Five protons and six neutrons in the 0f7/2 shell with pairing and a quadrupole force: bounds on the lowest I = 5/2, T = 1/2 level

Five protons and six neutrons occupy one j = 7/2 orbit, a finite basis of 16 states, as in the simplest model of ⁵¹Mn on a ⁴⁰Ca core. In MeV,
H = −1.5 n₀ − 0.81 n₁ − 0.47 n₂ − 0.05 n₃ + 0.33 n₄ + 0.52 n₅ + 0.33 n₆ − 0.47 n₇,
where n_J counts the pairs of angular momentum J = 0, …, 7 (isospin 1 for even J, 0 for odd). The pair energies are those of a quadrupole–quadrupole attraction, rounded, with a further 0.5 MeV of attraction for J = 0. Bound E, the lowest of the eight levels with total spin I = 5/2 and isospin T = 1/2.

Bounds are rounded outwards (lower ones down, upper ones up), and the certificate's collected terms down. Gaps and percentages come from the printed numbers.

⟨H⟩ depends only on the mean n_J ≥ 0, so minimizing it under any conditions that every state obeys bounds E from below. There are 11·10/2 = 55 pairs, so E ≥ 55·(−1.5) = −82.5. Written as a sum over pairs, T² fixes Y = n₀ + n₂ + n₄ + n₆ at T(T + 1)/2 + 3·11·9/8 = 75/2. Likewise I² fixes X = 2 n₁ + 6 n₂ + 12 n₃ + 20 n₄ + 30 n₅ + 42 n₆ + 56 n₇ at I(I + 1) + 11·9·j(j + 1) = 35/4 + 6237/4 = 1568. These sum rules give −38.86, at n₀ = 47/2, n₆ = 14 and n₇ = 35/2.

The square of the rank-k multipole operator (k = 2, …, 7) can't be negative. Recoupled into pairs, it is G_k = 11 + 2 Σ R_k(J) n_J ≥ 0, with R_k(J) = −8(−1)^J{7/2 7/2 J; 7/2 7/2 k} (a 6j symbol). The isovector one (k ≥ 1) is G′_k = 33 + 2 (Σ_(J even) − 3 Σ_(J odd)) R_k(J) n_J ≥ 0. The five holes form pairs too. In a channel of w = 2J + 1 (singlet) or 3(2J + 1) (triplet) states, reordering the operators counts h_J = n_J + w(1 − 2·11/16) ≥ 0 of them, so n₀ ≥ 9/8, n₁ ≥ 9/8, n₂ ≥ 45/8, n₃ ≥ 21/8, n₄ ≥ 81/8, n₅ ≥ 33/8, n₆ ≥ 117/8 and n₇ ≥ 45/8. The SO(5) quasi-spin Casimir gives n₀ = [(11 − v)(11 − v)/4 + t(t + 1) − 3/4]/8 at seniority v and reduced isospin t. State counting allows (v, t) = (3, 3/2), (3, 1/2) and (5, 1/2), with n₀ = 19/8, 2 and 9/8, so n₀ ≤ 19/8.

Of these 22 inequalities the minimum violates 14. Each step imposes the violated one that raises the bound most. Only the closest runners-up are named, and bounds come from the unrounded minima.
1. Imposing n₀ ≤ 19/8 gives E ≥ −19.92, at n₀ = 19/8, n₂ ≈ 24.65, n₆ = 503/48 and n₇ = 35/2. In its place, G₇ (which was −36) would give −21.25, G₃ (which was −43) would give −21.78 and G′₃ (which was −51) would give −22.49.
2. Imposing n₅ ≥ 33/8 gives E ≥ −13.45, at n₀ = 19/8, n₂ = 65/3, n₅ = 33/8, n₆ = 323/24 and n₇ = 107/8. In its place, G′₁ (which was −86) would give −14.50, n₄ ≥ 81/8 would give −14.97 and G₇ (which was −17) would give −15.02.
3. Imposing n₄ ≥ 81/8 gives E ≥ −8.50, at n₀ = 19/8, n₂ = 743/48, n₄ = 81/8, n₅ = 33/8, n₆ = 457/48 and n₇ = 107/8. In its place, G₇ (which was −14) would give −9.40.
4. G′₁ = 33 − (126 n₀ − 354 n₁ + 102 n₂ − 234 n₃ + 46 n₄ − 18 n₅ − 42 n₆ + 294 n₇)/63 is −59.1 there. Imposing G′₁ ≥ 0 gives E ≥ −4.80, at n₀ = 19/8, n₁ ≈ 4.31, n₂ = 577/64, n₄ = 81/8, n₅ = 33/8, n₆ ≈ 15.98 and n₇ ≈ 9.07. In its place, n₃ ≥ 21/8 would give −4.83.
5. Imposing n₃ ≥ 21/8 gives E ≥ −2.97, at n₀ = 19/8, n₁ ≈ 2.17, n₂ = 577/64, n₃ = 21/8, n₄ = 81/8, n₅ = 33/8, n₆ ≈ 15.98 and n₇ ≈ 8.58. In its place, G₃ (which was −3.8) would give −3.39.
Now all 22 hold. For a certificate, subtract the conditions with rounded multipliers, collect terms, and give all 55 pairs the lowest coefficient:
H ≥ H − 0.89667 (19/8 − n₀) − 1.1537 h₅ − 0.48889 h₄ − 0.062708 G′₁ − 0.69704 h₃ − 0.72093 (Y − 75/2) − 0.018241 (X − 1568)
≥ 62.9765 − 1.1989 n₀ − 1.1989 n₁ − 1.1989 n₂ − 1.1989 n₃ − 1.1989 n₄ − 1.1989 n₅ − 1.1989 n₆ − 1.1989 n₇
≥ 62.9765 − 55·1.1989 ≥ −2.97.
Leaving out one group at a time, the linear program falls to −5.44 without the hole pairs, to −3.40 without seniority and to −3.24 without the G′_k, and can spare the even-rank G_k or the odd-rank G_k.

Trial states in this sector bound E from above. One of greatest G₂, with n_J ≈ 2.05, 1.99, 8.49, 3.21, 10.81, 4.19, 16.15, 8.12, gives E ≤ −1.57. The best I = 5/2, T = 1/2 vector in 117 determinants (40 ms), with n_J ≈ 2.14, 1.96, 8.39, 3.21, 10.82, 4.23, 16.15, 8.10, gives E ≤ −1.60. The best vector's excess of 1.37 MeV over −2.97 comes from the certificate's terms (multiplier times value in the unrounded state), led by 0.69704·0.589 for h₃ (30%), 0.48889·0.696 for h₄ (25%), 0.062708·4.38 for G′₁ (20%), 0.89667·0.237 for (19/8 − n₀) (16%) and 1.1537·0.105 for h₅ (9%).

For O of the form a†a†a† (T1) or a†a†a (T2), the three-body terms of O†O + OO† ≥ 0 cancel, which leaves 37 matrix conditions on the n_J, of size ≤ 8. Step 5 violates nine, above all T2 at rank 9/2 and isospin 1/2. That one implies −47 n₀ + 105 n₁ − 43 n₂ + 156 n₃ − 9 n₄ + 51 n₅ + 16 n₆ − 66 n₇ ≥ 0, where step 5 has −53, and this cut alone gives −2.79. With all 37, a minimum (uncertified) has n_J ≈ 2.38, 1.99, 8.56, 3.08, 10.39, 4.13, 16.17, 8.30.
conditions | E ≥ | gap | time
sum rules | −38.86 | 894% | <1 ms
linear program | −2.97 | 33% | 2 ms
+ T1 | −2.97 | 33% | 30 ms
+ T2 | −2.35 | 18% | 60 ms
Gaps to the upper bound are shares of the 4.17 MeV of binding below 2.57, the mean energy of all T = 1/2 states. So −2.35 ≤ E ≤ −1.60 MeV, with the lower bound from the T2 row, whose own certificate isn't printed.

For 11 nucleons and I = 5/2, each isospin has its own value of Y, and so its own two lower bounds and upper bound:
T | levels | linear program | + T1, T2 | E ≤
1/2 | 8 | −2.97 | −2.35 | −1.60
3/2 | 5 | −1.50 | −0.71 | 1.39
5/2 | 1 | 2.03 | 2.47 | 2.68
This proves that T = 1/2 lies lowest, by at least 0.89 MeV.